Sturmian bounds for LiH₅⁷⁺ as a piece of the face-centred cubic lattice

Nuclei 1–6, of charges 1, 1, 1, 1, 1, 3, are fixed at (0,1,1), (0,2,0), (1,0,1), (1,1,0), (1,1,2) and (2,2,2), in units of 1/√2. An electron in ℝ³, at distances r₁, …, r₆ from them, has H = −½Δ − 1/r₁ − … − 1/r₅ − 3/r₆ in atomic units. We enclose its ground energy E.

Bounds are rounded outwards (lower ones down, upper ones up), and the ratios Mv/v up for E's lower bound and down for its upper one. Gaps and percentages of −E come from the printed bounds.

The point group is C₁, and no two sites are equivalent. The table gives the distances Rᵢⱼ, the potential of the other charges Zⱼ, and ⟨H⟩ (rounded up) in each nucleus's own 1s orbital. Distances, overlaps and matrices are shown rounded, but used unrounded.
site | to 1 | to 2 | to 3 | to 4 | to 5 | to 6 | Σ Zⱼ/Rᵢⱼ | 1s energy
1 | 0 | 1 | 1 | 1 | 1 | 1.73 | 5.73 | −5.00
2 | 1 | 0 | 1.73 | 1 | 1.73 | 2 | 4.65 | −4.43
3 | 1 | 1.73 | 0 | 1 | 1 | 1.73 | 5.31 | −4.79
4 | 1 | 1 | 1 | 0 | 1.41 | 1.73 | 5.44 | −4.87
5 | 1 | 1.73 | 1 | 1.41 | 0 | 1 | 6.28 | −5.28
6 | 1.73 | 2 | 1.73 | 1.73 | 1 | 0 | 3.23 | −7.72
Site 6 gives E ≤ −7.72, and merging all 8 units of charge gives E ≥ −32.

In the inner product of −½Δ + k²/2, k/rᵢ = Σₙ Pᵢₙ/n, where Pᵢₙ projects on the n² Sturmians of shell n about site i (hydrogen orbitals, all with exponent k). So H ≥ −k²/2 exactly when K = Σ ZᵢPᵢₙ/n is at most k (Birman–Schwinger). Past shell N, replacing 1/n by 1/(N+1) raises K and gives a lower bound on E, while replacing it by 0 gives an upper bound. As Σₙ Pᵢₙ = 1, either leaves a finite matrix.

For N = 1, K ≤ 4 + ½Σ ZᵢPᵢ₁, and that sum's nonzero eigenvalues are those of Mᵢⱼ = S(Rᵢⱼ)Zⱼ, with the overlap S(R) = (1+kR)e^(−kR). For a positive v, the top one lies between the least and greatest (Mv)ᵢ/vᵢ (Collatz–Wielandt). At k = 5.6, S(1) = 0.024, S(1.41) = 0.0032, S(1.73) = 0.00066 and the rest are under 0.0005. Here are M and a v:
M | 1 | 2 | 3 | 4 | 5 | 6 | v | Mv/v
1 | 1 | 0.024 | 0.024 | 0.024 | 0.024 | 0.002 | 1 | 1.100
2 | 0.024 | 1 | 0.001 | 0.024 | 0.001 | 0.001 | 1 | 1.051
3 | 0.024 | 0.001 | 1 | 0.024 | 0.024 | 0.002 | 1 | 1.076
4 | 0.024 | 0.024 | 0.024 | 1 | 0.003 | 0.002 | 1 | 1.079
5 | 0.024 | 0.001 | 0.024 | 0.003 | 1 | 0.073 | 1 | 1.126
6 | 0.001 | <0.001 | 0.001 | 0.001 | 0.024 | 3 | 1 | 3.027
So K ≤ 4 + 3.027/2 ≤ 5.6, and E ≥ −15.68.
For the upper bound, K ≥ Σ ZᵢPᵢ₁. At k = 3, S(1) = 0.199, S(1.41) = 0.075, S(1.73) = 0.034 and S(2) = 0.017. Here are M and a v:
M | 1 | 2 | 3 | 4 | 5 | 6 | v | Mv/v
1 | 1 | 0.199 | 0.199 | 0.199 | 0.199 | 0.103 | 0 | –
2 | 0.199 | 1 | 0.034 | 0.199 | 0.034 | 0.052 | 0 | –
3 | 0.199 | 0.034 | 1 | 0.199 | 0.199 | 0.103 | 0 | –
4 | 0.199 | 0.199 | 0.199 | 1 | 0.075 | 0.103 | 0 | –
5 | 0.199 | 0.034 | 0.199 | 0.075 | 1 | 0.597 | 1 | 3.389
6 | 0.034 | 0.017 | 0.034 | 0.034 | 0.199 | 3 | 4 | 3.049
So K reaches 3.049 ≥ 3, and E ≤ −4.5.

More shells, with k tuned, give these bounds in interval arithmetic.
N | functions | tail 8/(N+1) | lower | upper | gap/(−E) | time
1 | 6 | 4 | −15.2 | −4.6 | 137% | 20 ms
2 | 30 | 8/3 | −11.0 | −5.4 | 72% | 20 ms
3 | 84 | 2 | −9.28 | −6.45 | 36% | 30 ms
4 | 180 | 8/5 | −8.55 | −7.08 | 19% | 60 ms
6 | 546 | 8/7 | −8.10 | −7.58 | 6.7% | 0.2 s
8 | 1224 | 8/9 | −7.99 | −7.72 | 3.5% | 1.5 s
9 | 1710 | 4/5 | −7.96 | −7.76 | 2.6% | 2.9 s
From N = 6 to 9 the gap falls like N^−2.4. The upper bound passes site 6's −7.72 by N = 9. An uncertified Ritz calculation in 303 Gaussians gives −7.88.

A cut only misprices the weight beyond it. Here, uncertified, are the N = 9 trial state's weights ⟨Pᵢₙ⟩ in percent, the Gaussians' ⟨1/rᵢ⟩ = −∂E/∂Zᵢ, and the same derivative of the N = 2 lower bound.
site | n=1 | 2 | 3 | 4 | 5 | 6 | 7 | n>7 | ⟨1/rᵢ⟩ | at N=2
1 | 1.3 | 5.5 | 14.7 | 23.9 | 21.2 | 10.1 | 6.2 | 17.1 | 0.659 | 1.54
2 | 0.2 | 1.6 | 6.9 | 17.6 | 24.9 | 17.1 | 8.1 | 23.6 | 0.538 | 1.54
3 | 1.0 | 5.2 | 14.9 | 24.3 | 21.2 | 10.1 | 6.2 | 17.1 | 0.652 | 1.54
4 | 0.8 | 4.4 | 13.7 | 24.7 | 22.7 | 10.2 | 6.4 | 17.1 | 0.639 | 1.54
5 | 10.1 | 27.5 | 32.3 | 13.9 | 5.4 | 2.9 | 1.8 | 6.1 | 1.15 | 1.60
6 | 81.7 | 13.5 | 3.3 | 1.0 | 0.3 | 0.1 | <0.1 | 0.1 | 2.78 | 4.60
So ⟨−½Δ⟩ ≈ −7.879 + 0.659 + 0.538 + 0.652 + 0.639 + 1.15 + 3×2.78 ≈ 4.1. Cutting only some sites from 6 shells to 2 drops the lower bound from −8.100 to −8.628 for {2} (6.8% of −E), −8.566 for {4} (6.0%), −8.562 for {3} (6.0%), −8.561 for {1} (5.9%), −8.318 for {5} (2.8%) and −8.109 for {6} (0.12%).

Changing the charge of {6}, at N = 6:
charge | E
0.75 | [−4.914, −4.895]
1.5 | [−5.480, −5.454]
2.25 | [−6.32, −6.20]
3 | [−8.10, −7.58]
3.75 | [−10.8, −9.6]
4.5 | [−14.2, −12.2]
E is concave in it, with slope −⟨1/r₆⟩. So the chords from 3 to 2.25 and 3.75 prove 1.6 ≤ ⟨1/r₆⟩ ≤ 4.30.